Whole electrons as constraints: trisulfane (HSSSH) as the S1–S2 bond stretches, (6e, 6o)

The model geometry is C2, with these bond lengths in Å: S1–S2, S2–S3 2.07; S1–H1, S3–H2 1.35. Angles: S3–S2–S1 107°, H1–S1–S2 98°. Dihedral: S3–S2–S1–H1 86°. From there S1–S2 is set to r = 2.07, 4.1, 5.2 and 6.6 Å, the pieces moving rigidly. At each point H is the Coulomb Hamiltonian of 6 electrons in the 6 active orbitals of a singlet CASSCF/cc-pVDZ solution, with 22 inner orbitals kept full. This finite model is defined by its integrals in double precision, and its lower bounds say nothing about the continuum.

The active orbitals are rotated to diagonalize their Löwdin population on one side of the bond, A (S1 and H1), assigned to A if that exceeds ½, and made natural within each side. At 6.6 Å, A has orbital 1 of these:
1: S1 3p
2: σ(S3–H2); S3 3p 55%, H2 1s 40%
3: σ(S2–S3); S2 3p 49%, S3 3p 46%
4: S2 3p
5: σ*(S2–S3); S2 3p 45%, S3 3p 38%
6: σ*(S3–H2); H2 1s 51%, S3 3p 38%

E(r) is H's lowest singlet eigenvalue, in millihartree (mEh) from −1193.803 hartree, and the stretching energy is E(6.6 Å) − E(2.07 Å). Do the density-matrix lower bounds share out fractions of an electron, and what does it buy to forbid that?

Energy bounds are rounded outwards (lower ones down, upper ones up). The gaps and percentages that follow come from the printed numbers.

⟨H⟩ is linear in the one- and two-electron density matrices (the moments), so its minimum under conditions that every state obeys is a lower bound, here certified in interval arithmetic. The minimizing moments are called the optimum. With annihilators a, occupations n = a†a and their total N, ⟨B†B⟩ ≥ 0 for any linear combination B of monomials aa (D), a†a† (Q) or a†a (G). For aaa (T1) or a†aa (T2), the three-electron terms cancel in ⟨B†B + BB†⟩ ≥ 0. The moments are spin-invariant, and obey the sum rules ⟨X(N − 6)⟩ = ⟨XS_z⟩ = 0 for X = 1 or a†a.

A count K, meaning a sum of occupations with integer coefficients, has integer eigenvalues, so ⟨(K − j)(K − j − 1)⟩ ≥ 0 for every whole j. This cut is linear in the moments. It says that if ⟨K⟩ has the fractional part f, then K's variance is at least f(1 − f), where G only asks for 0.

Full CI gives a numerically exact trial state Ψ, and a stretching energy of 59.079 mEh. Each lower bound below is followed by its gap to the trial energy, as a share of that. N_A counts the active electrons on A, and is listed by its mean and variance (rounded and uncertified).
r | E ≤ | N_A in Ψ | E ≥ by DQG | its N_A | E ≥ by DQG+T1+T2 | its N_A
2.07 Å | −0.491 | 1.044, 0.386 | −2.300 (3.1%) | 1.044, 0.385 | −0.521 (0.051%) | 1.044, 0.386
4.1 Å | 57.589 | 1.001, 0.006 | 55.849 (2.9%) | 1.002, 0.007 | 57.574 (0.025%) | 1.001, 0.006
5.2 Å | 58.508 | 1.000, 0.000 | 56.829 (2.8%) | 1.000, 0.000 | 58.497 (0.019%) | 1.000, 0.000
6.6 Å | 58.588 | 1.000, 0.000 | 56.909 (2.8%) | 1.000, 0.000 | 58.577 (0.019%) | 1.000, 0.000
At 6.6 Å neither optimum clearly breaks the cut for N_A, but other counts can still be too sharp.

At 6.6 Å, Ψ has the leading weights |122100⟩ 0.972, |120120⟩ 0.013, |102102⟩ 0.0090, |111102⟩ 0.0013 (digits are occupations), and the mean occupations 1.00, 1.98, 1.97, 1.00, 0.03, 0.02. The DQG optimum has 1.00, 1.98, 1.97, 1.00, 0.03, 0.02. A search over coefficients 0 and ±1 now adds, at first one at a time, cuts that are violated by over 0.001 (n with no arrow counts both spins). Each line describes the optimum under the cuts above it, only the first few are shown, and a sum marked ≈ was taken before rounding. From DQG, each line's cut is the best of up to six tried.

From DQG, where E ≥ 56.909:
K = n₁↑ + n₅↑ − n₅↓ has the mean 0.5000 and the variance 0.2438, below 0.5000×0.5000 = 0.2500 (in Ψ, 0.5000 and 0.2521). Imposing ⟨K(K − 1)⟩ ≥ 0 gives E ≥ 56.980, with 4.2% of the gap closed.
K = n₁↑ + n₃↑ + n₅↓ − n₃↓ − n₅↑ has the mean 0.5000 and the variance 0.2450, below 0.5000×0.5000 = 0.2500 (in Ψ, 0.5000 and 0.2567). Imposing ⟨K(K − 1)⟩ ≥ 0 gives E ≥ 57.012, with 6.1% of the gap closed so far.
K = n₁ + n₃↑ − n₄ has the mean 0.9833 and the variance 0.0140, below 0.9833×0.0167 = 0.0164 (in Ψ, 0.9839 and 0.0159). Imposing ⟨K(K − 1)⟩ ≥ 0 gives E ≥ 57.019, with 6.6% of the gap closed so far.
K = n₃↓ + n₅↑ + n₆↑ − n₁↓ − n₄↓ has the mean 0.0123 and the variance 0.0110, below 0.0123×0.9877 = 0.0121 (in Ψ, 0.0115 and 0.0128). Imposing ⟨K(K − 1)⟩ ≥ 0 gives E ≥ 57.023, with 6.8% of the gap closed so far.

At 4.1 Å, the orbitals are 1 [S1 3p], 2 [σ(S3–H2)], 3 [σ(S2–S3)], 4 [S2 3p], 5 [σ*(S2–S3)] and 6 [σ*(S3–H2)], with the first on A. Ψ has the leading weights |122100⟩ 0.966, |120120⟩ 0.013, |102102⟩ 0.0090, |222000⟩ 0.0035, and the mean occupations 1.00, 1.98, 1.97, 1.00, 0.03, 0.02. The DQG optimum has 1.00, 1.98, 1.97, 1.00, 0.03, 0.02.

From DQG, where E ≥ 55.849:
K = n₄↑ + n₅↓ − n₅↑ has the mean 0.4993 and the variance 0.2479, below 0.4993×0.5007 = 0.2500 (in Ψ, 0.4994 and 0.2537). Imposing ⟨K(K − 1)⟩ ≥ 0 gives E ≥ 55.865, with 0.9% of the gap closed.

The lower bounds after up to 22 such cuts each (at most 12 a round), with the share of each gap that the cut for N_A alone closes, and that all of them close (– if the search found none violated by over 0.001 at the start, or there was no gap):
r | DQG and cuts | N_A alone | all cuts | DQG+T1+T2 and cuts | N_A alone | all cuts
2.07 Å | −2.300 (3.1%) | – | – | −0.521 (0.051%) | – | –
4.1 Å | 55.865 (2.9%) | – | 0.9% | 57.574 (0.025%) | – | –
5.2 Å | 56.957 (2.6%) | – | 7.6% | 58.497 (0.019%) | – | –
6.6 Å | 57.035 (2.6%) | – | 7.5% | 58.577 (0.019%) | – | –

At 6.6 Å, DQG with cuts (12 s, the whole search included) is still looser than DQG+T1+T2 without (3.0 s). In this orbital space the stretching energy is at least 56.909 − (−0.491) = 57.4 mEh by DQG, and at least 58.577 − (−0.491) = 59.068 by DQG+T1+T2.